Three qubits on a triangle with YY coupling, and one mode with transverse coupling

With Pauli matrices X, Y, Z and an untruncated oscillator a, in units of a's quantum,
H = 0.25(Z₁ + Z₂) + 0.5Z₃ − 0.25(Y₁Y₂ + Y₁Y₃ + Y₂Y₃) + a†a + 0.6(X₁ − X₃)(a + a†).
Bound the ground energy E from below, by sums of squares and by constraints on the ground state's moments.

Bounds are rounded outwards (lower ones down, upper ones up). Gaps and percentages come from the printed numbers, unless stated otherwise.

H is real and commutes with Z₁Z₂Z₃(−1)^(a†a). A Ritz state with up to 12 quanta gives E ≤ −1.92538059, which is S ≈ 0.736 below the uncoupled level at −1.1897. Dropping the square A†A with A = 0.6(X₁ − X₃) + a leaves −0.72 + 0.25(Z₁ + Z₂) + 0.5Z₃ − 0.25(Y₁Y₂ + Y₁Y₃ + Y₂Y₃) + 0.72X₁X₃, so E ≥ −2.2961, a gap of 0.50 S.

Any other squares A†A may be dropped too, if what remains acts on the qubits alone. Letting A combine a, a† and qubit operators of the same symmetry gives −2.0096, closing 77% of that gap. Further terms in A, the best pair first, with the runners-up in brackets:
X₁X₃a and X₁X₃a†: −1.9568, 92% closed (in their place, the pair with Z₁Z₂Z₃a would reach about −1.9615 and that with Z₁Z₃a −1.9626).
Z₁Z₂a and Z₁Z₂a†: −1.9362, 97% closed (in their place, the pair with iY₁Z₂X₃a would reach about −1.9362 and that with Z₁a −1.9364).

Pruned and rounded, such a certificate is H = R + Σ Qᵢⱼvᵢ†vⱼ, with Q positive semidefinite and given by its lower triangle:
v = (X₁, iY₁, X₃, iY₃, iZ₁Y₂, iY₂Z₃, a, a†, X₁X₃a, X₁X₃a†),
Q = [0.381; −0.136, 0.061; −0.337, 0.152, 0.393; 0.188, −0.085, −0.217, 0.122; −0.112, 0.042, 0.104, −0.058, 0.035; 0.11, −0.045, −0.112, 0.063, −0.033, 0.035; 0.3, −0.119, −0.3, 0.168, −0.09, 0.092, 0.252; 0.296, −0.119, −0.3, 0.168, −0.09, 0.092, 0.247, 0.248; −0.296, 0.119, 0.303, −0.167, 0.09, −0.092, −0.247, −0.247, 0.252; 0.296, −0.119, −0.299, 0.167, −0.09, 0.092, 0.247, 0.247, −0.247, 0.248].
Expanding reproduces H's terms with oscillators, for example:
X₁a: 0.3 + 0.296 + 0.303 − 0.299 = 0.6
X₃a: −0.296 + 0.296 − 0.3 − 0.3 = −0.6
a†a: 0.252 + 0.248 + 0.252 + 0.248 = 1
iY₁a: 0.119 − 0.119 = 0
iY₃a: −0.168 + 0.168 = 0
iZ₁Y₂a: 0.09 − 0.09 = 0
X₁Z₃a: 0.167 − 0.167 = 0
Z₁X₃a: −0.119 + 0.119 = 0
iY₂Z₃a: −0.092 + 0.092 = 0
X₁Y₂Y₃a: −0.092 + 0.092 = 0
What remains is R = −1.523 − 0.022Z₁ + 0.25Z₂ + 0.066Z₃ − 0.026(Y₁Y₂ + Y₂Y₃) + 0.18X₁X₃ − 0.08Y₁Y₃ + 0.066Z₁Z₃ + 0.09Y₁Y₂Z₃ + 0.116Z₁Y₂Y₃, whose lowest eigenvalue gives E ≥ −1.979. This short version closes 86% of the first gap.

Allowing every A that is linear in the oscillator is the same as minimizing ⟨H⟩ over moments of degree 2 with all ⟨A†A⟩ ≥ 0, and gives −1.9356. An eigenstate also has ⟨[H, O]⟩ = 0, which that optimum violates. Of the most violated cases, these four gain most, with shares from unrounded bounds:
[H, X₁Z₃a] = −0.6Z₃ + 0.6iX₁Y₃ − X₁Z₃a + 0.5iY₁Z₃a − 0.5i(X₁Y₂X₃a − Z₁Y₂Z₃a) + 1.2i(X₁Y₃a² + X₁Y₃a†a) has the mean −0.22. Imposed alone, it closes 56% of what is left.
[H, X₁Z₂Z₃a] = −0.6Z₂Z₃ + 0.6iX₁Z₂Y₃ − X₁Z₂Z₃a + 0.5iY₁Z₂Z₃a + 1.2i(X₁Z₂Y₃a² + X₁Z₂Y₃a†a) has the mean 0.21. Imposed alone, it closes 55% of what is left.
[H, Z₁Z₂X₃a] = 0.6Z₁Z₂ − 0.6iY₁Z₂X₃ − Z₁Z₂X₃a + iZ₁Z₂Y₃a − 1.2i(Y₁Z₂X₃a² + Y₁Z₂X₃a†a) has the mean −0.21. Imposed alone, it closes 51% of what is left.
[H, Z₁X₃a] = 0.6Z₁ − 0.6iY₁X₃ − Z₁X₃a + iZ₁Y₃a − 0.5i(X₁Y₂X₃a − Z₁Y₂Z₃a) − 1.2i(Y₁X₃a² + Y₁X₃a†a) has the mean 0.21. Imposed alone, it closes 51% of what is left.
A ground state has ⟨O†[H, O]⟩ ≥ 0 as well, since O cannot lower its energy. One case limits the fourth moment:
O = a²: ⟨1.2(X₁a†²a − X₃a†²a) + 2a†²a²⟩ ≤ 0.

In the table O runs over the products whose commutator fits the degree, and ⟨Oᵢ†[H, Oⱼ]⟩ is a positive matrix. A row keeps the bound from a subset of its constraints if that came out higher.
constraints | moments | lower bound | gap/S | time
degree 2: squares | 103 | −1.9356 | 0.014 | 20 ms
and [H, O] | 103 | −1.925429 | 6.6e-5 | 30 ms
and O†[H, O] | 103 | −1.92538151 | 1.3e-6 | 0.3 s
degree 4: squares alone | 251 | −1.9356 | 0.014 | 0.2 s
and O†[H, O] for O = a² | 251 | −1.9272 | 0.0025 | 0.1 s
and [H, O] | 251 | −1.925392 | 1.6e-5 | 0.2 s
and O†[H, O] | 251 | −1.92538151* | 1.3e-6 | 2 s
*Proved, but the solver was too inaccurate to tell whether these constraints give more.
Squares of degree 4 alone gain nothing, as their quartic terms cannot cancel. The solver's residuals are bounded with the ground state's ‖aᵏψ‖ ≤ 1.2ᵏ, which follows from taking those powers for O. Maximizing ⟨H⟩ under the last row's constraints gives E ≤ −1.925358 with no trial state.

With ⟨H⟩ held below the Ritz bound, the sixth row encloses these moments of the equal mixture of ground states:
moment | first row's optimum (uncertified) | proved
⟨Z₁⟩ | −0.287 | [−0.2967, −0.2959]
⟨Z₂⟩ | −0.957 | [−0.9426, −0.9423]
⟨Z₃⟩ | −0.393 | [−0.4282, −0.4278]
⟨Y₁Y₂⟩ | 0.234 | [0.2521, 0.2526]
⟨Y₁Y₃⟩ | 0.272 | [0.2192, 0.2199]
⟨Y₂Y₃⟩ | 0.222 | [0.2358, 0.2362]
⟨X₁a⟩ | −0.993 | [−0.9478, −0.9469]
⟨X₃a⟩ | 0.952 | [0.9047, 0.9055]
⟨a²⟩ | 1.167 | [1.1109, 1.1120]